Bottom of the lowest band, from local energies, in a tetragonal lattice with space group P4₁22

A particle in the infinite continuum has H = −∇² + V, where

V = −C₁ − C₂
C₁ = cos x + cos y
C₂ = sin x sin z − sin y cos z

The coordinates are the phases bᵢ·r of the cell's reciprocal basis, so ∇² = ∂x² + ∂y² + 0.25∂z², with energies in units of ħ²b₁²/2m. Reciprocal vectors G = (h, j, l) have integer entries, and |G|² = h² + j² + 0.25l². Bound the least energy E₀, which is measured from V's mean.

Bounds are rounded outwards (lower ones down, upper ones up). Percentages come from the printed numbers.

Term by term V ≥ −(1×2 + 1×2) = −4, and subdividing the cell proves V ≥ v = −2.45. To improve on E₀ ≥ −2.45, write H = (∇ + ∇S)†·(∇ + ∇S) + ε, with S real and periodic. Here ε = V + ∇²S − |∇S|² is the local energy of exp(−S). The first term is nonnegative and annihilates exp(−S), so min ε ≤ E₀ ≤ max ε (Barta).

Build S from C₁ and C₂. Each symmetrized wave C below has −∇²C = tC, so its coefficient in ∇Cᵢ·∇Cⱼ is that in CᵢCⱼ times (tᵢ + tⱼ − t)/2.

wave | t | size at most
C₁ | 1 | 2
C₂ | 1.25 | 2
C₃ = cos x cos y | 2 | 1
C₄ = cos x sin y cos z − sin x cos y sin z | 2.25 | 2
C₅ = sin x sin y sin 2z | 3 | 1
C₆ = cos 2x + cos 2y | 4 | 2
C₇ = sin 2x sin z − sin 2y cos z | 4.25 | 2
C₈ = cos 2x cos 2z − cos 2y cos 2z | 5 | 2

C₁² = 1 + 2 C₃ + (1/2) C₆, so |∇C₁|² = 1 − (1/2) C₆
C₁C₂ = −C₄ + (1/2) C₇, so ∇C₁·∇C₂ = −(1/2) C₇
C₂² = 1/2 − C₅ − (1/4) C₆ + (1/4) C₈, so |∇C₂|² = 5/8 + (1/4) C₅ + (3/16) C₆ − (5/16) C₈

For S = s₁C₁ + s₂C₂, ε has mean −s₁² − 0.625 s₂², and its terms include C₁ times −1 − s₁ and C₂ times −1 − 1.25 s₂.

The coefficients −1 and −0.8 would make ∇²S cancel V. Tuned for a term-by-term estimate, S = −0.37 C₁ − 0.6 C₂ gives
ε = −0.3619 − 0.63 C₁ − 0.25 C₂ − 0.09 C₅ + 0.00095 C₆ + 0.222 C₇ + 0.1125 C₈.
The waves add up to at most 2.5209 in size, so E₀ ≥ −2.883, which is no better than v.

Tuned for the true minimum, S = −0.52 C₁ − 0.45 C₂ gives
ε = −0.3969625 − 0.48 C₁ − 0.4375 C₂ − 0.050625 C₅ + 0.09723125 C₆ + 0.234 C₇ + 0.06328125 C₈.
At (0, π/2, π), ε ≈ −1.188, and subdivision proves −1.217 ≤ ε ≤ 1.15 everywhere.

Since min ε is concave in S, it can be maximized numerically, and then proved by subdivision. The listed waves join S in order of their terms' sizes in the last ε above. The shortfall is measured from the upper end of −0.9962 ≤ E₀ ≤ −0.9961, which Ritz's method and a Schur complement give in 634 fully symmetric functions (the ground state is positive, so it has that symmetry).

waves in S | rounded coefficients of C₁, C₂ | E₀ ≥ | relative shortfall | time
C₁ and C₂ | −0.53, −0.45 | −1.217 | 22% | 0.1 s
+ C₆, C₇ | −0.67, −0.53 | −1.123 | 13% | 0.3 s
+ C₃, C₄, C₅, C₈ | −0.68, −0.58 | −1.063 | 6.7% | 2.5 s
+ 8 more from the previous row's ε | −0.75, −0.63 | −1.026 | 3.0% | 0.6 s
+ 16 more from the previous row's ε | −0.79, −0.65 | −1.007 | 1.1% | 1.4 s

The dual of the first row minimizes the energy over densities subject only to the uncertainty relation ⟨−∇²⟩ ≥ (1/4) ⟨C₁⟩²/⟨1 − (1/2) C₆⟩ and those for other mixtures of C₁ and C₂. These means are uncertified:

mean of | relaxed density | ground state
C₁ | 1.2 | 1.1
C₂ | 0.51 | 0.45
−∇² | 0.45 | 0.56

Second-order perturbation theory gives −1²×1/1 − 1²×(1/2)/1.25 ≈ −1.400, which is provably too low, by about 41% of |E₀|.